Four strictly correlated electrons in a dome-shaped cloud

In continuous three-dimensional space, four electrons have a density ρ ∝ (1 − r²/4)³ for r < 2. Pairs at distance d repel with w = 1/d. V is the least mean repulsion of any plan, a joint distribution of the 4 positions with density ρ.

Bounds on V are rounded outwards (lower ones down, upper ones up), and percentages come from the printed numbers. Each ⟨1/r⟩_k is rounded up.

A simple plan puts electron k in the k-th concentric shell of unit charge, in a random direction. By Newton's theorem it sees the inner ones as central charges, so V ≤ Σ(k − 1)⟨1/r⟩_k ≤ 1·1.17 + 2·0.905 + 3·0.705 ≤ 5.10.

Upper bounds. The mean number N(r) within r is 1, 2, … at r = 0.730, 0.988, 1.24. Cut ρ into 1600 thin shells of equal weight, deal them into 400 equally likely configurations, optimize each one's angles and rotate it at random. Placing electrons at N(r) = t, 1 + t, 2 + t, … for 0 < t < 1 gives V ≤ 3.836887, the zigzag t, 2 − t, 2 + t, 4 − t gives 3.795351, and annealing the deal gives 3.790564 (3 s).

Lower bounds. Suppose w ≥ g = u(r) + u(r′) + Σ_{l≤L} K_l(r, r′) P_l(cos θ) at all radii and mutual angles θ, where each kernel K_l is positive semidefinite. Summed over all pairs and self-pairs, its term is a sum of squared multipole moments, which average at least those of ρ (zero for l > 0). So V ≥ 3∫ρu + ½∬ρρK₀ − ½Σ∫ρK_l(r, r). A semidefinite program finds g in 16 radial splines, and interval arithmetic checks it everywhere, lowering it slightly where needed. Gaps to the best plan are relative to its repulsion:
L | unknowns | V ≥ | gap | time | g at r = r′ = 0.99
0 | 136 | 3.179426 | 16% | 5 s | 0.505
1 | 272 | 3.790290 | 0.0072% | 5 s | 0.696 + 0.233 cos θ
2 | 408 | no gain | 0.0072% | 5 s | 0.697 + 0.234 cos θ
3 | 544 | no gain | 0.0072% | 7 s | 0.697 + 0.235 cos θ
Terms of g under 0.0005 in size are left out.

So 3.790290 ≤ V ≤ 3.790564. What follows is uncertified.

The bound's derivative approximates the Kantorovich potential v = δV/δρ; a trap −v would balance the repulsion. The last three columns are averages over the best plan, for an electron at r and for the count within r:
r | N(r) | ρ | v − v(1.6) | r² × outward force | distance to nearest neighbour | count's variance
0.4 | 0.20 | 0.69 | 1.19 | 0.15 | 1.3 | 0.16
0.6 | 0.60 | 0.59 | 0.980 | 0.40 | 1.3 | 0.24
0.73 | 1.00 | 0.51 | 0.835 | 0.60 | 1.3 | 0.09
0.84 | 1.40 | 0.44 | 0.712 | 0.78 | 1.3 | 0.41
0.94 | 1.80 | 0.37 | 0.602 | 0.95 | 1.3 | 0.69
1 | 2.05 | 0.33 | 0.538 | 1.05 | 1.3 | 0.79
1.1 | 2.46 | 0.27 | 0.435 | 1.22 | 1.3 | 0.77
1.2 | 2.85 | 0.21 | 0.337 | 1.37 | 1.3 | 0.47
1.4 | 3.49 | 0.10 | 0.158 | 1.65 | 1.6 | 0.25
1.6 | 3.86 | 0.037 | 0 | 1.89 | 1.8 | 0.12

How closely the rounded series for g follow w at r = r′ = 0.99:
θ | w | L = 1
15° | 3.869 | 0.921
30° | 1.951 | 0.898
45° | 1.320 | 0.861
60° | 1.010 | 0.813
75° | 0.830 | 0.756
90° | 0.714 | 0.696
105° | 0.637 | 0.636
120° | 0.583 | 0.580
150° | 0.523 | 0.494
180° | 0.505 | 0.463

Each program's dual is a relaxed pair distribution. In any plan 4 + 2⟨Σ_{i<j} P_l(cos θ)⟩ is a mean square, but these distributions need to keep it nonnegative only for l ≤ L:
l | L = 1 | plan
1 | 0.1 | 0.1
2 | 0.1 | 0.1
3 | 9 | 9
4 | 4 | 4
5 | 0.5 | 0.5
6 | 6 | 6

Some of the plan's configurations, as radii and angles from the outermost, with their repulsion before rounding:
1.2 at 0°, 1.2 at 112°, 1.2 at 112°, 0.32 at 106°: repulsion 3.70
1.1 at 0°, 1.1 at 109°, 1.1 at 109°, 0.47 at 109°: repulsion 3.83
1.4 at 0°, 0.98 at 108°, 0.93 at 107°, 0.56 at 100°: repulsion 3.84
1.4 at 0°, 1.1 at 110°, 0.76 at 104°, 0.64 at 101°: repulsion 3.83
1.5 at 0°, 1.1 at 109°, 0.70 at 102°, 0.68 at 102°: repulsion 3.83